Closing an energy window from both sides: 8 electrons in 6 orbitals of triplet thionitrous acid with its N–O bond stretched to 2.10 Å

Triplet thionitrous acid (HNOS, SMILES SN=O), with its N–O bond stretched from 1.22 to 2.10 Å. We keep 8 electrons in 6 delocalized ROHF/6-31G orbitals of the triplet, named by their main parts, and freeze the other 24. Filled in the mean field: 1 = s(N), 2 = σ(N–O) − p(S), 3 = σ(N–O) + p(S). Half filled: 4 = p(N), 5 = p(O). Empty: 6 = σ*(N–O).

H = Σ h_pq E_pq + ½ Σ (pq|rs)(E_pq E_rs − δ_qr E_ps), where E_pq = a_p†a_q + b_p†b_q, and a and b annihilate up and down electrons. Our bounds are for this finite model, defined by these rounded integrals, with h_pq = h_qp, (pq|rs) = (qp|rs) = (rs|pq) and all others zero. Repulsion integrals under 12 were replaced by their mean field. All energies are in millihartree.
h11 = −3778, h22 = −2848, h33 = −2656, h44 = −3377, h55 = −2718, h66 = −3073, h12 = −76, h13 = 116, h14 = −17, h15 = 17, h16 = −94, h23 = −383, h24 = 14, h25 = −24, h26 = −440, h34 = −49, h35 = −16, h36 = −12, h46 = −12
(11|11) = 724, (11|22) = 390, (11|33) = 332, (11|44) = 632, (11|55) = 272, (11|66) = 505, (22|22) = 382, (22|33) = 328, (22|44) = 392, (22|55) = 251, (22|66) = 374, (33|33) = 380, (33|44) = 316, (33|55) = 428, (33|66) = 391, (44|44) = 673, (44|55) = 242, (44|66) = 479, (55|55) = 813, (55|66) = 433, (66|66) = 514
(12|12) = 43, (13|13) = 40, (14|14) = 110, (16|16) = 68, (23|23) = 108, (24|24) = 13, (26|26) = 102, (35|35) = 20, (36|36) = 144, (46|46) = 23, (56|56) = 18
(11|13) = −82, (11|15) = −19, (11|16) = 37, (11|23) = 87, (11|25) = 12, (11|26) = 163, (11|34) = 22, (11|35) = 15, (11|36) = 72, (22|13) = −14, (22|23) = −16, (22|26) = 45, (22|36) = 53, (33|12) = 14, (33|13) = 16, (33|23) = 46, (33|26) = −19, (33|36) = −64, (44|13) = −64, (44|14) = 17, (44|15) = −17, (44|16) = 35, (44|23) = 59, (44|26) = 153, (44|34) = 25, (44|36) = 82, (55|12) = 48, (55|13) = 54, (55|15) = 21, (55|16) = −20, (55|23) = 150, (55|24) = −13, (55|26) = −71, (55|34) = −19, (55|35) = −14, (55|36) = −219, (55|46) = 22, (55|56) = −20, (66|12) = 25, (66|16) = 23, (66|23) = 99, (66|26) = 77, (66|36) = −31
(12|13) = 30, (12|16) = 44, (12|23) = 20, (12|36) = −32, (13|16) = 20, (13|26) = −37, (13|36) = −43, (14|34) = −17, (15|36) = −13, (16|26) = 21, (23|26) = 27, (23|36) = −76, (24|46) = 14, (26|34) = 14, (26|36) = 70, (34|36) = 14, (35|56) = −17, (36|46) = −13

We want a narrow window on the energy E of the lowest triplet. Is the lower bound or the trial state more at fault? The variational 2-RDM (two-electron reduced density matrix) lower bound, or bootstrap, is a semidefinite program. Its unknowns are the one- and two-body moments (expectation values), and it minimizes ⟨H⟩ under conditions that the true state meets. The moments that it finds, the minimizer, need not be those of any state. They can be taken real, and averaged over spin rotations. For an open shell, averaging over rotations makes the program smaller but the bound weaker. We start with the sum rules ⟨N⟩ = 8, ⟨E_pq N⟩ = 8⟨E_pq⟩ and ⟨S²⟩ = 2, and with ⟨O†O⟩ ≥ 0 for every O that removes two electrons (the P condition), adds two (Q) or moves one (G). At each step we try further conditions, going on to larger ones, up to a limit, if none gains much. We shortlist them by their results, and from that list keep the cheapest that gains at least two thirds as much as the best. We then try some larger trial states, and take the smallest that would gain more than that condition did. As if full CI were out of reach, we allow at most 89 coefficients.

For orbital 1, say, n1 = E11, m1 = 2 − n1, q1 = n1 − 1, S1 is its spin, and s1 and d1 project on single and double occupation. A configuration lists the number of electrons in each orbital. The upper bound comes from a cheap configuration-interaction (CI) trial state, here CI in the configurations 222110, 220112, 211112, 202112, 221111 and 022112, at −14762.014. Its main configurations, with their weights rounded down, are 222110 81.2%, 220112 7.8%, 211112 4.7%, 221111 4.6%, 202112 1.3%, 022112 0.07%. We start from the minimizer's likeliest configuration, and add others, now and later, in order of their gains in perturbation theory. Numbers are computed in floating point unless they are called proved. Proved bounds are rounded outwards. Unproved energies and gains can be off by 1 in their last digit, as we round them so that they add up. Working uses the printed numbers, an expectation value given without working uses the unrounded moments, and a 0 may be a small number rounded.

Step 1. P, Q and G give −14785.924, which leaves a gap of 23.910. We show a few of the moments, rounded, in units of 10⁻⁴. We mostly pick ones that differ a lot from the trial state's, or that a test below depends on.
moment | meaning | trial state | minimizer
d6 | σ*(N–O) doubly occupied | 1405 | 1810
m3q4 | holes in orbital 3 times excess electrons in p(N) | 0 | −242
S3·S4 | spin correlation of orbital 3 and p(N) | 73 | −506
S4·S6 | spin correlation of p(N) and σ*(N–O) | 82 | 686
E32 | an electron from orbital 2 to orbital 3 | −1218 | −1629
E63 | an electron from orbital 3 to σ*(N–O) | 1033 | 716
E43² | a pair from orbital 3 to p(N) | 0 | 466
Against the trial state, the minimizer changes the terms of H that move no electrons by +39.54. Among the others, it saves most on moving an electron from orbital 3 to σ*(N–O) (−12.05), then an electron from orbital 2 to orbital 3 (−11.39), then an electron from orbital 2 to σ*(N–O) (−9.93).

Erdahl's T1 condition is ⟨O†O + OO†⟩ ≥ 0 for any sum O of products of three annihilators. The three-body terms cancel. T2 is like T1, but for products of a creator followed by two annihilators. The negative eigenvalues of the whole T1 matrix, over spin orbitals, add up to −7208 in those units, with most weight on products of the orbitals 456 (17%), 345 (14%), 346 (14%) and 356 (10%). Those of T2 add up to −27330, led by 6†46 (7%), 6†36 (5%), 4†36 (5%) and 5†46 (5%).

To find the numbered tests, we scan thousands of simple inequalities at the minimizer, and pick a few that it breaks, favouring short ones with a large estimated gain.

(1) The spin of p(N) can couple to σ*(N–O) only while that holds one electron, and S4·S6 is −¾ in a singlet and ¼ in a triplet. So S4·S6 ≤ ¼ s6.
⟨¼ s6 − S4·S6⟩ = ¼(528) − 686 = −554, which is impossible. The trial state gives 35.

(2) An orbital that is empty or doubly occupied acts as a spin ½ (Anderson's pseudospin), which adding a pair flips. W = ¼[(n3 − 1)(n4 − 1) + (E34² + E43²)] is a product of the pseudospins of orbital 3 and p(N). It is ¼ or −¾ if neither is singly occupied, and otherwise 0. So W ≤ ¼(1 − s4).
⟨¼(1 − s4) − W⟩ = ⟨¼ − ¼ q4 − ¼ s4 + ¼ m3q4 − ½ E43²⟩ = 2500 − ¼(−3) − ¼(9665) + ¼(−242) − ½(466) = −209, which is impossible. The trial state gives 0.

T2′ extends T2 by letting each of its two squares add its own single annihilators, on any of the same orbitals, to O. Braces limit O to some orbitals. Three sets in braces give the orbitals for each of O's three factors. Doublet or quartet limits O to that spin. We can ask that a few orbitals have a positive reduced density matrix, with only the electron numbers and spins that the other orbitals can complete. Its higher moments are new unknowns, shared with any other condition on those orbitals.
A condition's cost is its number of Lagrange multipliers: one for an equation or inequality, and r(r + 1)/2 for each spin block with r rows, which makes 2034 for P, Q and G. Its least eigenvalue is that of its matrix at the current minimizer, in the moments' units, with a row for each distinct product of operators. Its gain is the rise in the bound when we add it and solve again. A density matrix has a row for each allowed state. Higher moments are chosen to make the least eigenvalue as large as possible, even where kept conditions share them.
To search for good orbitals for a type of condition, we estimate the gains of many choices, solve with up to three of the most promising, and list the best. Other candidates may just take the orbitals of a numbered test. In all we solve with 12 conditions, and list 7.
condition | cost | least eigenvalue | gain
density matrix of {4,6} | 14 | −280 | 1.778
density matrix of {3,4} | 14 | −148 | 1.030
(1) for every choice of orbitals | 30 | – | 1.535
T2′ on {6}†{4}{2,4,6} | 69 | −872 | 1.867
density matrix of {3,5,6} | 77 | −74 | 5.195
quartet T1 | 210 | 46 | 0.000
T1 on {2,3,4,6} | 220 | −692 | 4.500
We keep the density matrix of {3,5,6}, and the gap falls to 18.715.

We can also lower the upper bound. The trial state has 10 coefficients, one for each spin-adapted configuration, and we try some with more.
trial state | coefficients | fall in energy
the same CI with 212111, 122111, 112112 and 221012 added | 20 | 6.816
the same CI with 212111, 122111, 112112, 221012, 211211, 221210, 221120 and 121121 added | 28 | 7.393
CI with at most two singly occupied orbitals | 60 | −36.064
CISD (up to two electrons moved from 222110) | 69 | 8.160
We move to the same CI with 212111, 122111, 112112 and 221012 added, at −14768.830, and the gap falls to 11.899.

Step 2.
moment | meaning | trial state | minimizer
d6 | σ*(N–O) doubly occupied | 1426 | 1580
S3·S4 | spin correlation of orbital 3 and p(N) | 0 | −338
S4·S5 | spin correlation of p(N) and p(O) | 1684 | 2309
S4·S6 | spin correlation of p(N) and σ*(N–O) | 213 | 762
E32 | an electron from orbital 2 to orbital 3 | −1525 | −1644

The negative eigenvalues of T1 add up to −6373, led by 456 (25%), 345 (18%), 346 (15%) and 245 (6%). Those of T2 add up to −25259, led by 6†46 (6%), 6†45 (6%), 4†56 (6%) and 5†46 (6%).

(3) W = S5·S6 − 3 S4·S6 vanishes unless σ*(N–O) has an unpaired electron. If only orbital 5 has one too, W ≥ −¾, and if only 4 has, W ≥ −¾. If both have, W is −½ in the quartet and ½ ± ½√13 in the doublets. So, rounding down, W ≥ −(11/8) s6.
⟨(11/8) s6 + S5·S6 − 3 S4·S6⟩ = (11/8)(1030) + (−658) − 3(762) ≈ −1528, which is impossible. The trial state gives 407. Mixing in 1528/1935 ≈ 79% of the trial state would repair it, so alone it can close at most that much of the gap.

(4) Let T = S5 + S6, the spin of p(O) and σ*(N–O), and R = S − T. They must couple to spin 1, so T·S = ½(S² + T² − R²) is 0 if T² = 0, and otherwise has these ranges: T² = ¾, −½ to 1; T² = 2, −1 to 2. So 4 T² − 3 T·S ≥ 0.
⟨T²⟩ = ⟨¾ s5 + ¾ s6 + 2 S5·S6⟩ = ¾(9682) + ¾(1030) + 2(−658) = 6718
⟨T·R⟩ = ⟨S1·S5 + S2·S5 + S3·S5 + S4·S5 + S1·S6 + S2·S6 + S3·S6 + S4·S6⟩ = −26 + 16 + (−7) + 2309 + (−20) + 12 + 11 + 762 = 3057
With T·S = T² + T·R, ⟨4 T² − 3 T·S⟩ = ⟨T² − 3 T·R⟩ = 6718 − 3(3057) = −2453, which is impossible. The trial state gives 1326. So alone it can close at most 2453/3779 ≈ 65% of the gap.

We solve with 10 conditions, and list 7.
condition | cost | least eigenvalue | gain
(3) alone | 1 | – | 1.031
(4) alone | 1 | – | 1.133
(4) for every choice of orbitals | 15 | – | 1.133
T1 on {4,6}{2,3,6}{2,4,6} | 146 | −595 | 3.005
quartet T1 | 210 | −16 | 0.006
T1 on {2,3,4,6} | 220 | −623 | 3.533
density matrix of {3,4,5,6} | 426 | −56 | 5.946
We keep the density matrix of {3,4,5,6}, and the gap falls to 5.953.

trial state | coefficients | fall in energy
the same CI with 221210 and 121112 added | 24 | 0.572
the same CI with 221210, 121112, 221120 and 211211 added | 28 | 0.787
the same CI with 221210, 121112, 221120, 211211, 121121, 220211, 212012 and 220121 added | 34 | 0.990
CISD (up to two electrons moved from 222110) | 69 | 1.344
The condition gained more, so the trial state stays.

Step 3.
moment | meaning | trial state | minimizer
s4 | p(N) singly occupied | 9980 | 9773
S2·S5 | spin correlation of orbital 2 and p(O) | −31 | 107
S3·S4 | spin correlation of orbital 3 and p(N) | 0 | 104
E32 | an electron from orbital 2 to orbital 3 | −1525 | −1532
E62 | an electron from orbital 2 to σ*(N–O) | −301 | −379
Against the trial state, the minimizer changes the terms of H that move no electrons by +13.37. Among the others, it saves most on moving an electron from orbital 2 to σ*(N–O) (−4.68), then an electron from orbital 2 to orbital 3 (−3.00), then a pair from s(N) to σ*(N–O) (−1.91).

The negative eigenvalues of T1 add up to −1039, led by 346 (20%), 356 (17%), 256 (10%) and 246 (8%). Those of T2 add up to −4284, led by 6†46 (6%), 4†36 (5%), 3†34 (4%) and 3†35 (4%).

We solve with 9 conditions, and list 4.
condition | cost | least eigenvalue | gain
quartet T1 | 210 | 244 | 0.000
T1 on {2,3,4,6} | 220 | −144 | 0.525
density matrix of {2,3,4,6} | 426 | −11 | 2.409
T2 on {2,3,4,5}†{2,3,6}{2,3,6} | 744 | −132 | 0.421
We keep the density matrix of {2,3,4,6}, and the gap falls to 3.544.

trial state | coefficients | fall in energy
the same CI with 221210 and 121112 added | 24 | 0.572
the same CI with 221210, 121112, 221120 and 211211 added | 28 | 0.787
the same CI with 221210, 121112, 221120, 211211, 121121, 220211, 212012 and 220121 added | 34 | 0.990
CISD (up to two electrons moved from 222110) | 69 | 1.344
The condition gained more, so the trial state stays.

Step 4.
moment | meaning | trial state | minimizer
s4 | p(N) singly occupied | 9980 | 9885
S3·S5 | spin correlation of orbital 3 and p(O) | 115 | 182
S4·S5 | spin correlation of p(N) and p(O) | 1684 | 1527
E61² | a pair from s(N) to σ*(N–O) | −430 | −663
E51E63 | electrons from s(N) to p(O) and from orbital 3 to σ*(N–O) | 0 | 453

The negative eigenvalues of T1 add up to −275, led by 356 (38%), 256 (12%), 366 (8%) and 355 (6%). Those of T2 add up to −1495, led by 3†35 (7%), 5†36 (7%), 1†15 (5%) and 1†16 (5%).

We solve with 15 conditions, and list 9.
condition | cost | least eigenvalue | gain
quartet T1 | 210 | 261 | 0.000
T1 on {2,3,4,6} | 220 | 24 | 0.000
T1 on {5}{1,2,3,6}{1,2,3,5,6} | 231 | −64 | 0.069
T2′ on {1,2,3}†{5}{1,3,5} | 297 | −9.8 | 0.028
density matrices of {1,2,3}, {1,2,4}, {1,4,5} and {2,3,5} | 308 | −1.2 | 0.105
T1 on {1,2,3,5,6} | 875 | −78 | 0.116
T2 on {1,2,3,6}†{1,3,5}{3,5,6} | 1896 | −20 | 0.150
all of T1 | 2695 | −84 | 0.286
quartet T2 | 4095 | −23 | 0.216
The last addition has cut the gain of T1 on {2,3,4,6} from 0.525 to 0.000. We keep all of T1, and the gap falls to 3.258.

trial state | coefficients | fall in energy
the same CI with 221210 and 121112 added | 24 | 0.572
the same CI with 221210, 121112, 221120 and 211211 added | 28 | 0.787
the same CI with 221210, 121112, 221120, 211211, 121121, 220211, 212012 and 220121 added | 34 | 0.990
CISD (up to two electrons moved from 222110) | 69 | 1.344
We move to the same CI with 221210 and 121112 added, at −14769.402, and the gap falls to 2.686.

We stop here, as the conditions' gains have become small next to their total so far.

These four additions cost 3624. Leaving out each addition in turn would lose 0.000, 0.606, 1.306 and 0.286. So the density matrix of {3,5,6} could now be dropped. For comparison, with the last trial state, P, Q and G would leave 5.945 with all of T1 at a cost of 2695, or 2.353 with all of T2′ at a cost of 30201.

For the member of the multiplet with Sz = S, which S₊ annihilates, instead of the average over rotations, P, Q and G alone would cost 5772 and leave an energy gap of 1.296.

For the conditions that we kept, the Lagrange multipliers write H as a constant plus terms with nonnegative expectation values (a sum-of-squares certificate, too long to print). Rounding them and the trial state, checking in exact arithmetic and rounding the result outwards proves −14772.089 ≤ E ≤ −14769.402.
Evaluating the certificate in the trial state shows where the remaining gap is, rounded so as to add up: 0.789 in Q, 1.024 in G, 0.002 in the density matrix of {3,5,6}, 0.271 in the density matrix of {3,4,5,6}, 0.284 in the density matrix of {2,3,4,6} and 0.316 in all of T1. The other condition has under 0.001. Full CI, which is affordable here, gives −14770.304, so 0.902 of the gap is the trial state's own error.